The first gap of a non-separable three-dimensional optical lattice, without searching the zone

An atom in the infinite continuum has H = −(∂x² + 1.5∂y² + 1.5∂z²) + V, of period 2π in each coordinate, with

V = −0.6 C₁ − 0.5 C₂ − 0.5 C₃ − 0.1 C₄ − 0.2 C₅ − 0.05 C₆ + 0.1 C₇
C₁ = cos x
C₂ = cos y
C₃ = cos z
C₄ = cos x cos z
C₅ = cos 2z
C₆ = cos x cos 2y
C₇ = cos x cos y cos z

All quantities are dimensionless, and Eₙ(k) is the nth Bloch level. Bound Δ = min E₂(k) − max E₁(k).

Bounds are rounded outwards (lower ones down, upper ones up). Percentages and bounds on Δ come from the printed numbers.

First compare with separable potentials. For factors in [−1, 1], a product falls short of 1 by at most the sum of their shortfalls, and is at most the mean of their squares. Both bounds are exact at the origin:

−1 + cos x + cos z ≤ C₄ ≤ 1/2 + (1/4) cos 2x + (1/4) cos 2z
−1 + cos x + cos 2y ≤ C₆ ≤ 1/2 + (1/4) cos 2x + (1/4) cos 4y
−2 + cos x + cos y + cos z ≤ C₇ ≤ 1/2 + (1/6) cos 2x + (1/6) cos 2y + (1/6) cos 2z
V ≥ V₋ = −0.275 − 0.5 cos x − 0.0375 cos 2x − 0.4 cos y − 0.0125 cos 4y − 0.4 cos z − 0.225 cos 2z
V ≤ V₊ = 0.2 − 0.75 cos x + (1/60) cos 2x − 0.5 cos y − (1/30) cos 2y − 0.6 cos z − (11/60) cos 2z

Their bands are sums of one-dimensional bands, whose edges are periodic or antiperiodic levels. Leaving out the constants:

axis | V₋: band 1 starts above | V₋: band 2 starts above | V₊: band 1 ends below
x | −0.117 | 0.469 | −0.180
y | −0.052 | 0.560 | 0.104
z | −0.062 | 0.570 | 0.028

So E₁ ≤ 0.2 − 0.18 + 0.104 + 0.028 = 0.152 and, exciting along x, E₂ ≥ −0.275 + 0.469 − 0.052 − 0.062 = 0.08. These bounds overlap, so they don't decide whether there is a gap.

Next put walls at x, y, z = ±π. Every Bloch state is allowed by free (Neumann) walls, and every state within hard (Dirichlet) walls obeys any Bloch condition. So at all k, E₂ is at least the second free level N₂, and E₁ at most the first hard level D₁. The box's states separate by parity. Term by term V ≥ −(0.6×1 + 0.5×1 + 0.5×1 + 0.1×1 + 0.2×1 + 0.05×1 + 0.1×1) = −2.05, and subdividing the cell proves V ≥ v = −1.86.

The factor cosⁿ(x/2) vanishes on the walls, and has ⟨−∂x²⟩ = n²/(8n − 4) and ⟨cos hx⟩ = n!²/[(n − h)!(n + h)!]. The product with n = 2, 1 and 1 has kinetic energy 1/3 + 3/8 + 3/8, and ⟨C₁⟩ = 2/3, ⟨C₂⟩ = 1/2, ⟨C₃⟩ = 1/2, ⟨C₄⟩ = 1/3, ⟨C₅⟩ = 0, ⟨C₆⟩ = 0 and ⟨C₇⟩ = 1/6. So D₁ ≤ 0.167.

N₂ is the least of the second all-even free level and the other parities' lowest ones.

In large bases of sines and cosines, Ritz's method and a Schur complement, with V ≥ −1.86 on the omitted functions, give:

walls | first function | its energy | lowest level | second level
free | 1 | 0 | [−0.342, −0.341] | [0.963, 0.964]
free | sin(z/2) | 0.625 | [0.390, 0.391] | –
free | sin(y/2) | 0.625 | [0.33048, 0.33049] | –
free | sin(x/2) | 0.55 | [0.335, 0.336] | –
free | sin(y/2) sin(z/2) | 1.25 | [1.088, 1.089] | –
free | sin(x/2) sin(z/2) | 1.15 | [1.024, 1.025] | –
free | sin(x/2) sin(y/2) | 1.175 | [1.021, 1.022] | –
free | sin(x/2) sin(y/2) sin(z/2) | 1.7625 | [1.693, 1.694] | –
hard | cos(x/2) cos(y/2) cos(z/2) | 0.1875 | [0.08462, 0.08463] | –

So N₂ ≥ 0.33048, from the sin(y/2) level, D₁ ≤ 0.08463, and Δ ≥ 0.24585. Conversely, E₂ ≤ 0.33049 at k = (0, 1/2, 0) and E₁ ≥ 0.08462 at (1/2, 1/2, 1/2), so Δ ≤ 0.24587. Reflected in the walls, a box's states are Bloch states, and here the walls lose nothing within the precision. Smaller bases, with at least one function for each level, fall short of that upper bound on Δ as follows.

kinetic energy up to | free functions | N₂ ≥ | D₁ ≤ | Δ ≥ | relative shortfall | time
1 | 9 | −0.66 | 0.19 | −0.85 | 446% | 32 ms
2.5 | 23 | 0.22 | 0.19 | 0.03 | 88% | 86 ms
5 | 53 | 0.3270 | 0.0891 | 0.2379 | 3.2% | 32 ms
10 | 134 | 0.33045 | 0.08472 | 0.24573 | 0.057% | 36 ms
20 | 334 | 0.33048 | 0.08463 | 0.24585 | 0.0081% | 72 ms

Moving one pair of walls to 0 and 2π gives N₂ ≥ −0.276 and D₁ ≤ 0.7 for x; N₂ ≥ −0.153 and D₁ ≤ 0.549 for y; N₂ ≥ −0.174 and D₁ ≤ 0.642 for z. Each of these fails to separate the bands.